The one-dimensional exponential model of H₅⁺

Four electrons on a continuous line repel by w(r) = exp(−r/2), in atomic units. Fixed nuclei of charges 1, 1, 1, 1 and 1 at x = −8, −4, 0, 4 and 8 attract each with v(x) = −exp(−|x + 8|/2) − exp(−|x + 4|/2) − exp(−|x|/2) − exp(−|x − 4|/2) − exp(−|x − 8|/2). E is the lowest singlet, and E′ the second singlet. Nuclear repulsion is not included.

Bounds, including those on v, orbital energies and Onsager's cost, are rounded outwards (lower ones down, upper ones up). Gaps come from the printed numbers.

Cutting the line at ±17 with Neumann conditions can only lower E, and v ≥ −0.013 outside. With one, two, three or four electrons out there, their repulsion dropped and the rest bounded as below, the energy is at least −2.564 − 0.013 = −2.577, −1.859 − 2 × 0.013 = −1.885, −0.985 − 3 × 0.013 = −1.024 or −4 × 0.013 = −0.052. So a lower bound for |x| < 17 holds on the whole line, up to −2.577.

At the nuclei, v(0) = −exp(−4) − exp(−2) − 1 − exp(−2) − exp(−4) = −1.307, v(4) = −exp(−6) − exp(−4) − exp(−2) − 1 − exp(−2) = −1.291 and v(8) = −exp(−8) − exp(−6) − exp(−4) − exp(−2) − 1 = −1.156. Inside the cuts, orbitals 1 to 5 have energies of at least −0.985, −0.928, −0.859, −0.753, −0.722. Dropping w gives E ≥ −2 × 0.985 − 2 × 0.928 = −3.826.

Onsager: w is positive definite, so the four electrons with countercharges 0.5, 0.7, 0.6, 0.7 and 0.5 at −8, −4, 0, 4 and 8 have energy ≥ 0, self-terms included. In place of their repulsion, v becomes −0.5 exp(−|x + 8|/2) − 0.3 exp(−|x + 4|/2) − 0.4 exp(−|x|/2) − 0.3 exp(−|x − 4|/2) − 0.5 exp(−|x − 8|/2), at a cost of ½(4 + 0.5² + 0.7² + 0.6² + 0.7² + 0.5²)w(0) + 1.54w(4) + 1.09w(8) + 0.7w(12) + 0.25w(16) ≤ 3.151. The new levels inside the cuts give E ≥ −2 × 0.354 − 2 × 0.335 − 3.151 = −4.529, worse than dropping w.

A preliminary trial state gives E ≤ −3.09. Bazley's inequality w ≥ P[P(w + c)⁻¹P]⁻¹P − c holds for any projection P and shift c > 0. If P keeps the orbital products with energy under the cutoff −3.09 + 6c, all others stay at or above −3.09, and a finite matrix gives the bound. Projected singly, the pairs in the orbitals (1,1,2,2), even or odd under exchange, would trade means for harmonic means:
pair | number | ⟨w⟩ | 1/⟨1/(w + 0.02)⟩ − 0.02
(1,1) even | 1 | 0.331 | 0.122
(1,2) odd | 3 | 0.222 − 0.136 ≈ 0.086 | 0.037
(1,2) even | 1 | 0.222 + 0.136 ≈ 0.358 | 0.157
(2,2) even | 1 | 0.269 | 0.044
First order is about −3.826 + 0.331 + 3 × 0.086 + 0.358 + 0.269 ≈ −2.610. The cutoff −2.97 keeps 98 singlets and gives −3.134. The best trial state's main configurations in the first eight orbitals have these uncertified weights.
orbitals | energy | in that matrix's lowest state | in the best trial state
(1,1,2,4) | −2 × 0.985 − 0.928 − 0.753 = −3.651 | 0.1670 | 0.2217
(1,1,2,2) | −2 × 0.985 − 2 × 0.928 = −3.826 | 0.0396 | 0.1216
(1,2,4,5) | −0.985 − 0.928 − 0.753 − 0.722 = −3.388 | 0.0276 | 0.0996
(1,2,2,5) | −0.985 − 2 × 0.928 − 0.722 = −3.563 | 0.0071 | 0.0805
(1,2,2,3) | −0.985 − 2 × 0.928 − 0.859 = −3.700 | under 0.0001 | 0.0759
(1,2,3,4) | −0.985 − 0.928 − 0.859 − 0.753 = −3.525 | 0.0163 | 0.0540
(1,1,5,5) | −2 × 0.985 − 2 × 0.722 = −3.414 | 0.0779 | 0.0525
all others | – | 0.6645 | 0.2942

Rayleigh–Ritz with walls at ±17 gives upper bounds, and gaps are relative to w's effect, 0.713.
c | cutoff | Neumann states | lower | upper | gap | time
0.02 | −2.97 | 98 | −3.134 | −3.096 | 5.3% | 50 ms
0.1 | −2.49 | 357 | −3.1142 | −3.1120 | 0.31% | 0.12 s
0.2 | −1.89 | 1135 | −3.11317 | −3.11256 | 0.086% | 0.68 s
So −3.11317 ≤ E ≤ −3.11256. The trial state has ⟨Σw⟩ ≈ 0.418 and largest natural occupations 1.550, 1.429, 0.536, 0.361, with 0.864, 0.789, 0.694, 0.789 and 0.864 electrons nearest to x = −8, −4, 0, 4 and 8.

The same method encloses the other state.
state | bound without w (inside the cuts) | main orbitals and weight | lower | upper | minus E
second singlet | −3.757 | (1,2,4,5), 15% | −3.09183 | −3.09100 | [0.02073, 0.02217]

Moving the five nuclei gives:
spacings | nuclear repulsion | that plus E | E′ − E (≥ 0 by definition)
3, 3, 3, 3 | 4w(3) + 3w(6) + 2w(9) + w(12) = 1.0666 | [−2.6418, −2.6388] | [0.0768, 0.0841]
3.5, 3.5, 3.5, 3.5 | 4w(3.5) + 3w(7) + 2w(10.5) + w(14) = 0.7971 | [−2.5726, −2.5709] | [0.0405, 0.0450]
4, 4, 4, 4 | 4w(4) + 3w(8) + 2w(12) + w(16) = 0.601581 | [−2.51159, −2.51097] | [0.02073, 0.02217]
4.5, 4.5, 4.5, 4.5 | 4w(4.5) + 3w(9) + 2w(13.5) + w(18) = 0.4574 | [−2.4625, −2.4607] | [0.0069, 0.0130]
5.5, 5.5, 5.5, 5.5 | 4w(5.5) + 3w(11) + 2w(16.5) + w(22) = 0.2685 | [−2.3922, −2.3906] | [0, 0.0040]
The total rises at each step outwards.